Consistent marginals for the spin-(3/2, 1) Heisenberg bond-alternating chain with biquadratic exchange

Each cell n ∈ ℤ has spins aₙ and bₙ of lengths 3/2 and 1 (ħ = 1), and

H = Σₙ [aₙ·bₙ + 1.5 bₙ·aₙ₊₁ + 0.1 (aₙ·bₙ)² + 0.15 (bₙ·aₙ₊₁)²].

Bound the ground-state energy per cell, e, by requiring a cluster's density matrix to look translation invariant.

Gaps and percentages come from the printed, rounded numbers, unless stated otherwise.

On the consecutive sites a₁, b₁, a₂, b₂, a₃ (written a₁…a₃), sharing each term equally among its copies gives

K = (1/2) (a₁·b₁ + a₂·b₂) + (3/4) (b₁·a₂ + b₂·a₃) + (1/20) [(a₁·b₁)² + (a₂·b₂)²] + (3/40) [(b₁·a₂)² + (b₂·a₃)²],

whose translates add up to H. The lowest sectors of K begin at −3.330 for total spin ½ (15 multiplets), −3.577 for 3/2 (24) and −3.80595 for 5/2 (24). So e ≥ −3.8060 (bounds are verified and rounded outwards). Averaged over translations, the true state has the same reduced density matrix (marginal) on a₁b₁a₂ and a₂b₂a₃, and minimizing ⟨K⟩ under that condition raises the bound to −3.7911. To see what matters, each row below requires one more operator to have the same mean on all its copies in the cluster. Each was picked for its gain and simplicity, from up to 13 tried at that step.

operator | copies' means in the previous optimal density matrix | e ≥ | part of the full gain so far | lost if only this row is dropped (from unrounded values)
aₙ·bₙ | −1.89, −1.73 | −3.7993 | 45% | 0.2%
(aₙ·aₙ₊₁)² | 4.804, 4.778 | −3.7991 | 46% | 0.8%
bₙ·aₙ₊₁ | −2.078, −2.096 | −3.7981 | 53% | 5%
aₙ·aₙ₊₁ | 2.049, 2.029 | −3.7928 | 89% | 21%
{aₙ·aₙ₊₁, aₙ₊₁·bₙ} (anticommutator) | −8.30, −8.38 | −3.7919 | 95% | 5%
{bₙ·aₙ, aₙ·aₙ₊₁} (anticommutator) | −7.985, −7.999 | −3.7918 | 95% | 3%
(aₙ·bₙ)² | 4.150, 4.162 | −3.7914 | 98% | 2%

The multipliers of these conditions add terms that cancel between translates. Rounded, they give the certificate

K′ = 0.575 a₁·b₁ + 0.425 a₂·b₂ + 1.005 b₁·a₂ + 0.495 b₂·a₃ − 0.006 (a₁·b₁)² + 0.106 (a₂·b₂)² + 0.075 (b₁·a₂)² + 0.075 (b₂·a₃)² + 0.027 (a₁·a₂)² − 0.027 (a₂·a₃)² + 0.645 a₁·a₂ − 0.645 a₂·a₃ + 0.078 {a₁·a₂, a₂·b₁} − 0.078 {a₂·a₃, a₃·b₂} + 0.046 {b₁·a₁, a₁·a₂} − 0.046 {b₂·a₂, a₂·a₃}.

The lowest sectors of K′ begin at −3.7926 for total spin 3/2, −3.791 for 5/2 and −3.791 for 7/2. So e ≥ −3.7926. The last row's −3.7914 uses the multipliers before rounding, and the full −3.7911 uses all the conditions, in separate certificates.

Matrix-product states of bond dimension χ give e ≤ −3.673 (χ = 2), −3.732 (χ = 4), −3.7430 (χ = 8) and −3.7431 (χ = 16 to 32). The best product state found has −2.8125, so the correlation energy is about 0.9306. The table's three lower bounds impose no condition, equal means for the terms of H, and equal marginals. The gap from the third to −3.7431 is given relative to the correlation energy.

best cluster tried of each length | states | no condition | terms of H | marginals | gap | time
a₁b₁a₂ | 48 | −3.864 | −3.864 | −3.864 | 13% | 0.05 s
b₁…a₃ | 144 | −3.959 | −3.860 | −3.860 | 13% | 0.1 s
a₁…a₃ | 576 | −3.8060 | −3.7991 | −3.7911 | 5.2% | 0.2 s
a₁…b₃ | 1728 | −3.893 | −3.798 | −3.773 | 3.2% | 0.5 s
a₁…a₄ | 6912 | −3.786 | −3.776 | −3.7529 | 1.1% | 6 s

Hence −3.7529 ≤ e ≤ −3.7431. The lower bound comes from the marginals on a₁…a₄, by a separate certificate that is not printed. On a₁…a₄, operators outside H close 70% of the gap left at −3.776.

uncertified mean | optimum on 5 spins | on 7 | trial state
aₙ·bₙ | −1.824 | −1.776 | −1.767
bₙ·aₙ₊₁ | −2.067 | −2.067 | −2.064
(aₙ·bₙ)² | 4.156 | 4.052 | 4.025
(bₙ·aₙ₊₁)² | 4.791 | 4.790 | 4.775
(aₙ·aₙ₊₁)² | 4.765 | 4.668 | 4.622
aₙ·aₙ₊₁ | 2.027 | 1.939 | 1.896
{aₙ·aₙ₊₁, aₙ₊₁·bₙ} | −8.353 | −8.007 | −7.853
{bₙ·aₙ, aₙ·aₙ₊₁} | −7.998 | −7.674 | −7.542

The optimum has entropy 2.62 bits on a₁…a₃ but 2.68 on a₁b₁a₂, a drop that no translation-invariant state can have. On a₁…a₄ the drop is 0.044 bits.

With coefficient g on O = (bₙ·aₙ₊₁)², equal marginals within a₁…b₃ and freshly optimized trial states with χ ≤ 16 give:

g | e ≥ | e ≤ | product state | gap | ⟨O⟩ at the optimum | in the trial state
0.075 | −4.143 | −4.110 | −3.094 | 3.2% | 5.036 | 5.010
0.15 | −3.773 | −3.7431 | −2.8125 | 3.2% | 4.821 | 4.775
0.225 | −3.421 | −3.394 | −2.531 | 3.1% | 4.569 | 4.505
0.3 | −3.089 | −3.068 | −2.250 | 2.6% | 4.279 | 4.206
0.45 | −2.4947 | −2.4852 | −1.6875 | 1.2% | 3.622 | 3.562